Zero-point energy of ¹¹⁵In¹³⁰Te from local energies

The ²Σ⁺ state of ¹¹⁵In¹³⁰Te, not rotating and with electron spin ignored, is modelled in cm⁻¹ on the whole line by

H = −0.6221 d²/dx² + V, V = 16180y² − 300y³ + 900y⁴, y = 1 − e⁻ˣ < 1.

Here x = 1.5(r − 2.605) for a bond length r in Å, and the reduced mass 60.973 u gives the kinetic coefficient K = 0.6221. V was fitted to CCSD(T)/def2-TZVPP energies from 2.44 to 2.92 Å (rms error 1 cm⁻¹ about its unrounded minimum) and made to keep a single well outside that range; the rounded numbers define H.

Enclose the lowest eigenvalue E₀, and test the spectroscopic formulas for ¹¹⁵In¹³⁰Te against it. All claims are about this model, not about experiment.

Bounds, including any figure marked "at least", are rounded outwards (lower ones down, upper ones up). Slacks and percentages come from the printed numbers.

Expanding, V = 16180(x² − 1.019x³ + 0.6668x⁴ + …). Perturbation theory then gives levels Y₀₀ + ωₑ(v + ½) − ωₑxₑ(v + ½)², with ωₑ = 2√(0.6221·16180) = 200.6547084, ωₑxₑ = 0.5878972 and Dunham's constant Y₀₀ = 0.0143715.

A Morse curve D(y − η)² has levels (2v + 1)√(KD)(1 − η) − K(v + ½)². With D = 16159.6 and η = 2.4×10⁻⁵, V minus that curve is about −9.308×10⁻⁶ + 0.7757y + 20.4y² − 300y³ + 900y⁴, which is at least −0.007 (lowest at y = −0.014). So

E₀ ≥ √(0.6221·16159.6)·0.999976 − 0.6221/4 − 0.007 ≥ 100.099.

For A = d/dx + W(y), H = K A†A + U with U = V − KW² + K(1 − y)dW/dy, so E₀ ≥ min U. A linear W repeats the Morse comparison. A term wy² in W would cancel the −300y³ at w ≈ −1.49, and keeps U bounded below for |w| < √(900/0.6221) = 38.0. Take

W = −0.50926 + 161.304y − 1.49y²,
U ≈ 100.1859 + 0.004572y − 5.498y² − 0.9653y³ + 898.6y⁴.

U has minima 100.1774 at y = −0.055 and 100.1776 at y = 0.056, so E₀ ≥ 100.177. That removes 82% of the Morse bound's slack. It is still 0.018 under the best upper bound below, 100.1946774. In an uncertified grid solution the discarded K⟨A†A⟩ accounts for under 10⁻⁵ cm⁻¹, and the rest is the mean of U above the bound.

From above, take φ = exp(−160.89x − 161.4e⁻ˣ). Integrating by parts, 322.8⟨yⁿ⁺¹⟩ = (1.02 − n)⟨yⁿ⟩ + n⟨yⁿ⁻¹⟩, so ⟨y⟩ = 0.003160, ⟨y²⟩ = 0.00309808921, ⟨y³⟩ = 1.0172×10⁻⁵ and ⟨y⁴⟩ = 2.87303×10⁻⁵. The kinetic energy is 0.6221·160.89/2, and

E₀ ≤ ⟨H⟩ ≈ 50.0448345 + 50.1270834 − 0.0030516 + 0.0258572, at most 100.194724.

The local energy Hφ/φ ≈ 100.245 + 2.008y − 25.68y² − 300y³ + 900y⁴ has variance σ² = 0.023250. Also V ≥ 16170(y − 8×10⁻⁵)² − 0.1, which puts E₁ above 299.3. Temple's inequality, E₀ ≥ ⟨H⟩ − σ²/(E₁ − ⟨H⟩), then lowers ⟨H⟩ by 0.023250/(299.3 − 100.194724) ≈ 0.0001168, to E₀ ≥ 100.194606.

Now multiply φ by a polynomial F(y). Any positive ψ gives Barta's bound E₀ ≥ min Hψ/ψ, which is the factorization with W = −ψ′/ψ; a linear program chooses F for it. Temple's bound uses the F of lowest energy (Ritz's). Each slack is the distance below 100.1946774, relative to the anharmonic shift |E₀ − ωₑ/2| = 0.133.

degree ≤ | Barta | slack | Temple | slack | Ritz (upper) | time
0 | 97.71 | 1870% | 100.194606 | 0.054% | 100.194724 | 100 ms
2 | 100.06 | 101% | 100.194604 | 0.055% | 100.194711 | 400 ms
4 | 100.180 | 11% | 100.1946772 | 0.00015% | 100.1946774 | 500 ms
6 | 100.194586 | 0.069% | 100.1946773 | 7.5×10⁻⁵% | 100.1946774 | 700 ms
8 | 100.1946728 | 0.0035% | 100.1946773 | 7.5×10⁻⁵% | 100.1946774 | 1.3 s

Barta's certificate for degree ≤ 4 is F = 1 − 0.0007y + 0.047y² + 0.532y³ + 0.2y⁴. Its local energy dips to 100.1803 at y = −0.055 and 100.1807 at y = 0.053, while φ has an rms width of 0.056 in y. Sturm's theorem shows that neither F nor (H − 100.18)(Fφ)/φ has a root with y ≤ 1.

Barta's bound passes Temple's for φ alone at degree 8. For ¹¹⁵In¹³⁰Te the best enclosure is 100.1946773 ≤ E₀ ≤ 100.1946774 cm⁻¹. Hence ωₑ/2 = 100.327 is too high by at least 0.13, ωₑ/2 − ωₑxₑ/4 = 100.1804 is too low by at least 0.014 and ωₑ/2 − ωₑxₑ/4 + Y₀₀ = 100.1947514 is too high by at least 7.3×10⁻⁵.

Gaps and ratios use the printed bounds unless stated. Intermediate decimals and uncertified values are each rounded from full precision. The final lower bound is the table's at degree 6, and the worked certificates are lower rungs.